Gap between bands 1 and 2 in the continuum model of graphene twisted by 1.5°

Write wave vectors in the basis of two unit moiré reciprocal vectors, the second 60° anticlockwise of the first, so that G has integer entries and K = (1/3, 1/3). In one valley and in meV, layer 1 has 450 σ·p with p = k + G + K, and layer 2 has 450 σ·p with p = k + G − K. Tunnelling from 2 to 1 is T = Σ (40 + 100 σ·n) exp(iq·r), over q = (−1/3, −1/3), (2/3, −1/3), (−1/3, 2/3), where n is q's direction turned anticlockwise by 90°. Number the bands in order as …, −1, 1, …, continuing from the bare cones. Bound Δ = min E₂(k) − max E₁(k).

Bounds, including those on ‖W‖ and |k| below, are rounded outwards (lower ones down, upper ones up). Percentages and bounds on Δ come from the printed numbers.

T is 40 times one sum of three phases on its diagonal, and 100 times two others off it, and the three sums' squared sizes add up to 9. So W, which is all of H but the kinetic term, has ‖W‖ ≤ 3√(40² + 100²) ≤ 324.

H has no lowest level, so a truncated matrix A gives no bound by itself. In the window |E| < 260, and for |k| ≤ 0.578, an omitted wave keeps a margin d = 450(|G ± K| − 0.578) − 324 − 260. If every d is positive, the omitted block of H − E has an inverse between ±1/d, even while W is being switched on. So by the Schur complement, with N states kept, bands 1 and 2 lie between levels N/2 + 1 and N/2 + 2 of A − R and the same levels of A + R, where R = Σ W|p⟩⟨p|W/d over the omitted states. A bound counts only if it falls inside the window. Where a coarse search puts the edges:

states | least d | E₁ at Γ, in A | certified | E₂ at (0, 1/6), in A | certified
24 | 450(√(7/3) − 0.578) − 584 ≈ −157 | 75.57 | no bound | 145.85 | no bound
48 | 450(√(13/3) − 0.578) − 584 ≈ 93 | 75.38 | [74.7, 75.9] | 145.47 | [144.8, 146.0]
108 | 450(√(25/3) − 0.578) − 584 ≈ 455 | 75.382 | [75.382, 75.383] | 145.468 | [145.468, 145.469]

In A, E₁ is too high with 24 states, and E₂ is too high with 24 states. Threefold rotations leave 1/3 of the zone, a polygon with corners Γ = (0, 0), M′ = (1/2, −1/2), M = (0, 1/2), K′ = (2/3, −1/3) and K = (1/3, 1/3).

k | bare cones | E₁ | E₂
Γ | 260, 260 | [75.3, 75.4] | [153.7, 153.8]
M′ | 130, 130 | [32.1, 32.2] | [185.7, 185.8]
K | 0, 260 | [−0.1, 0.1] | [217.6, 217.7]
K′ | 0, 260 | [−0.1, 0.1] | [217.6, 217.7]

A is affine in k. On a triangle, the top Ritz value of A + R in the centre's states up to band 1 is convex, and so greatest at a corner. Six triangles give E₁ ≤ 107.3:

corners | top Ritz value there
Γ, M, (1/6, 1/6) | 102.8, 52.5, 49.6
Γ, (1/3, −1/6), K | 107.3, 60.9, 50.5
Γ, M′, (1/3, −1/6) | 102.8, 52.5, 49.6
(1/6, 1/6), M, K | 50.6, 48.7, 10.1
(1/3, −1/6), M′, K′ | 50.6, 48.7, 10.1
(1/3, −1/6), K′, K | 51.6, 32.8, 66.9

For E₂, add to A − R a large multiple of the projector on the centre's states up to band 1. By its rank, the least eigenvalue is still at most the level that bounds E₂. That is concave, and so least at a corner. Six triangles give E₂ ≥ 112.5:

corners | least eigenvalue there
Γ, M, (1/6, 1/6) | 117.5, 149.6, 160.7
Γ, (1/3, −1/6), K | 112.5, 152.9, 173.8
Γ, M′, (1/3, −1/6) | 117.5, 149.6, 160.7
(1/6, 1/6), M, K | 156.3, 166.4, 212.2
(1/3, −1/6), M′, K′ | 156.3, 166.4, 212.2
(1/3, −1/6), K′, K | 160.1, 191.0, 157.3

Conversely, E₁ ≥ 75.382 at Γ and E₂ ≤ 145.408 at (0, 5/32), found by the bisection below, so Δ ≤ 70.026. The slack is the distance to that, as a share of its size. Now bisect the worst cell repeatedly, each half keeping its parent's bound if that is better.

triangles | max E₁ ≤ | min E₂ ≥ | Δ ≥ | slack | time
6 + 6 | 107.3 | 112.5 | 5.2 | 93% | 0.2 s
24 + 24 | 76.6 | 143.9 | 67.3 | 3.9% | 1.2 s
100 + 100 | 75.383 | 145.370 | 69.987 | 0.056% | 4.9 s

So 69.987 ≤ Δ ≤ 70.026 meV. Discarding the cells whose bounds rule them out puts the maximum within 0.0012 of Γ and the minimum within 0.094 of (0, 5/32), up to symmetry, so the gap is indirect.